Spin conditions in density-matrix bounds: AlN, (6e, 7o)

The bond length is set to 1.80 Å. H is the Coulomb Hamiltonian of 6 electrons in the 7 natural orbitals of a CASSCF/cc-pVTZ solution, averaged equally over ³B₂ and ¹A₁, with 7 inner orbitals (5 a₁, 1 b₁, 1 b₂) kept full. This finite model is defined by its integrals in double precision, and its lower bounds say nothing about the continuum.

Orbitals (C2v labels; main atomic weights; outer means beyond the valence shells):
1 (b₁): π; N 2p 76%, Al 3p 23%
2 (a₁): σ; Al 3s 58%, N 2p 32%
3 (b₂): π; N 2p 77%, Al 3p 22%
4 (a₁): nonbonding σ; N 2p 54%, Al 3s 22%
5 (b₂): π*; Al 3p 74%, N 2p 23%
6 (b₁): π*; Al 3p 68%, N 2p 24%
7 (a₁): partly outer σ

The determinant Φ with occupations |2211000⟩ and unpaired spins up lies at −296.2457 hartree. E is H's lowest triplet eigenvalue, in millihartree (mEh) from there, and −E will be called the correlation energy. How much does each way of imposing the spin tighten the lower bound, and can the bounds order the triplet and the singlet of this H?

Energy bounds are rounded outwards (lower ones down, upper ones up). The gaps and percentages that follow come from the printed numbers.

⟨H⟩ is linear in the one- and two-electron density matrices (the moments), so its minimum under conditions that every state obeys is a lower bound, here certified in interval arithmetic. The minimizing moments are called the optimum. With annihilators a, occupations n = a†a and their total N, ⟨B†B⟩ ≥ 0 for any linear combination B of monomials aa (D), a†a† (Q) or a†a (G). For aaa (T1) or a†aa (T2), the three-electron terms cancel in ⟨B†B + BB†⟩ ≥ 0. T2′ is ⟨B†B + CC†⟩ ≥ 0, where C is of type a†aa and B adds single annihilators to it.

Full CI (150 ³B₂ functions) gives a state Ψ with the leading weights |2211000⟩ 0.887, |0211020⟩ 0.016, |1112010⟩ 0.015, |2111001⟩ 0.013, |2102100⟩ 0.011, |2201100⟩ 0.011 and occupations 1.918, 1.927, 0.966, 1.019, 0.056, 0.084, 0.031. Another triplet lies only about 3.9 mEh higher, so an optimum may resemble a mixture of states more than Ψ. Ψ proves E ≤ −105.069 and is numerically exact, so a lower bound's gap to that is its own slack. The lowest singlet (¹A₁, led by |2220000⟩ 0.758, |2022000⟩ 0.068) is at most −82.915, the lowest quintet (⁵B₁, led by |1211100⟩ 0.822, |1112100⟩ 0.105) is at most 40.5 and the lowest septet (⁷A₁, led by |1111110⟩ 0.989, |1110111⟩ 0.010) is at most 234.9.

With only ⟨X(N − 6)⟩ = 0, for X = 1 or a†a, every spin is admitted. ⟨X(S_z − 1)⟩ = 0 admits every S ≥ 1. ⟨S²⟩ = 2 on spin-averaged moments admits mixtures, such as 2/3 singlet and 1/3 quintet (2/3×0 + 1/3×6 = 2). Those trial states give 2/3×(−82.915) + 1/3×40.5 ≈ −41.8, which is above E, so this mixture does no harm. One can also fix ⟨S²⟩ together with any S_z of the triplet. In the top component, S_z = 1, which is Ψ's and has 4 ↑ and 2 ↓ electrons, ⟨S₋S₊⟩ = 2 − 1×2 = 0, so ⟨XS₊⟩ = 0 as well.

Lower bounds on E, with gaps over the correlation energy:
imposed | moments | DQG | DQG+T1 | DQG+T1+T2′ | seconds | ⟨S²⟩ at DQG
no spin | 209 | −143.5 (37%) | −134.3 (28%) | −109.80 (4.5%) | 0.07/0.1/0.7 | 1.74
S², averaged | 209 | −142.6 (36%) | −129.2 (23%) | −109.22 (4.0%) | 0.07/0.1/0.6 | 2.00
S_z = 1 alone | 503 | −121.84 (16%) | −113.01 (7.6%) | −106.353 (1.2%) | 0.2/0.5/3.1 | 2.09
S², S_z = 0 | 503 | −141.7 (35%) | −127.6 (21%) | −108.89 (3.6%) | 0.2/0.4/2.1 | 2.00
S², S_z = 1, S₊ | 503 | −120.33 (15%) | −112.67 (7.2%) | −106.023 (0.91%) | 0.2/0.3/2.9 | 2.00

The top component closes 59% of the averaged DQG gap.

With S_z = 1 alone, the DQG optimum breaks ⟨XS₊⟩ = 0 for X = a†₃↓a₃↑.
term of XS₊ | Ψ | that optimum
a†₁↑a†₃↓a₃↑a₁↓ | −0.002 | 0.017
a†₂↑a†₃↓a₃↑a₂↓ | 0.000 | −0.003
n₃↓ − n₃↑n₃↓ | 0.003 | 0.030
a†₃↓a†₄↑a₄↓a₃↑ | 0.001 | 0.009
a†₃↓a†₅↑a₅↓a₃↑ | 0.000 | −0.006
a†₃↓a†₆↑a₆↓a₃↑ | −0.002 | −0.004
a†₃↓a†₇↑a₇↓a₃↑ | 0.000 | 0.000
sum | 0.000 | 0.043

Even in the top component, the DQG optimum violates T1, for example on orbitals 1 [π] and 6 [π*]. For B = a₆↑a₁↓a₁↑ (braces are anticommutators), {B†, B} = n₁↑n₁↓n₆↑ + (1−n₁↑)(1−n₁↓)(1−n₆↑) = 1 − n₁↑ − n₁↓ − n₆↑ + n₁↑n₁↓ + n₁↑n₆↑ + n₁↓n₆↑ has the mean 0.004 in Ψ, but −0.010 in that optimum. Alone, this inequality gives E ≥ −120.15, closing 1.2% of the gap.

There too, the DQG optimum violates T2, for example on orbitals 1, 3 [π] and 5, 6 [π*]. Take B₁ = a†₃↑a₁↓a₁↑ and B₂ = a†₅↑a₆↑a₁↓.
rounded mean of | Ψ | DQG
{B₁†, B₁} = n₁↑n₁↓(1−n₃↑) + (1−n₁↑)(1−n₁↓)n₃↑ = n₃↑ + n₁↑n₁↓ − n₁↑n₃↑ − n₁↓n₃↑ | 0.044 | 0.052
{B₂†, B₂} = n₁↓(1−n₅↑)n₆↑ + (1−n₁↓)n₅↑(1−n₆↑) | 0.025 | 0.014
{B₁†, B₂} = −[n₁↓ + (1−n₁↓)]a†₁↑a†₅↑a₆↑a₃↑ = −a†₁↑a†₅↑a₆↑a₃↑ | −0.029 | −0.036
In the last column the cross term's size exceeds the Cauchy–Schwarz limit √(0.052×0.014) = 0.027. For B = B₁ + 2B₂, ⟨B†B + BB†⟩ = 0.052 + 4×0.014 − 4×0.036 = −0.036, against 0.028 in Ψ. Alone, this 2×2 block gives E ≥ −120.26, closing 0.5% of the gap.

With averaged moments, the DQG optimum violates T1, for example on orbitals 3 [π] and 5 [π*]. For B = a₅↑a₃↓a₃↑, {B†, B} = n₃↑n₃↓n₅↑ + (1−n₃↑)(1−n₃↓)(1−n₅↑) = 1 − n₃↑ − n₃↓ − n₅↑ + n₃↑n₃↓ + n₃↑n₅↑ + n₃↓n₅↑ has the mean 0.022 in the averaged Ψ, but −0.023 in that optimum.

The singlet is bounded with averaged moments and ⟨S²⟩ = 0. With the top component's bounds and the two trial energies, that encloses its height above the triplet.
conditions | singlet ≥ | at least | at most
DQG | −116.3 | −116.3 − (−105.069) = −11.231 | −82.915 − (−120.33) = 37.415
DQG+T1 | −106.5 | −106.5 − (−105.069) = −1.431 | −82.915 − (−112.67) = 29.755
DQG+T1+T2′ | −86.23 | −86.23 − (−105.069) = 18.839 | −82.915 − (−106.023) = 23.108
DQG+T1+T2′ proves that the triplet is the lower of the two in these orbitals, and the last rung pins the splitting to a width of 4.269, or 19% of the trial energies' difference.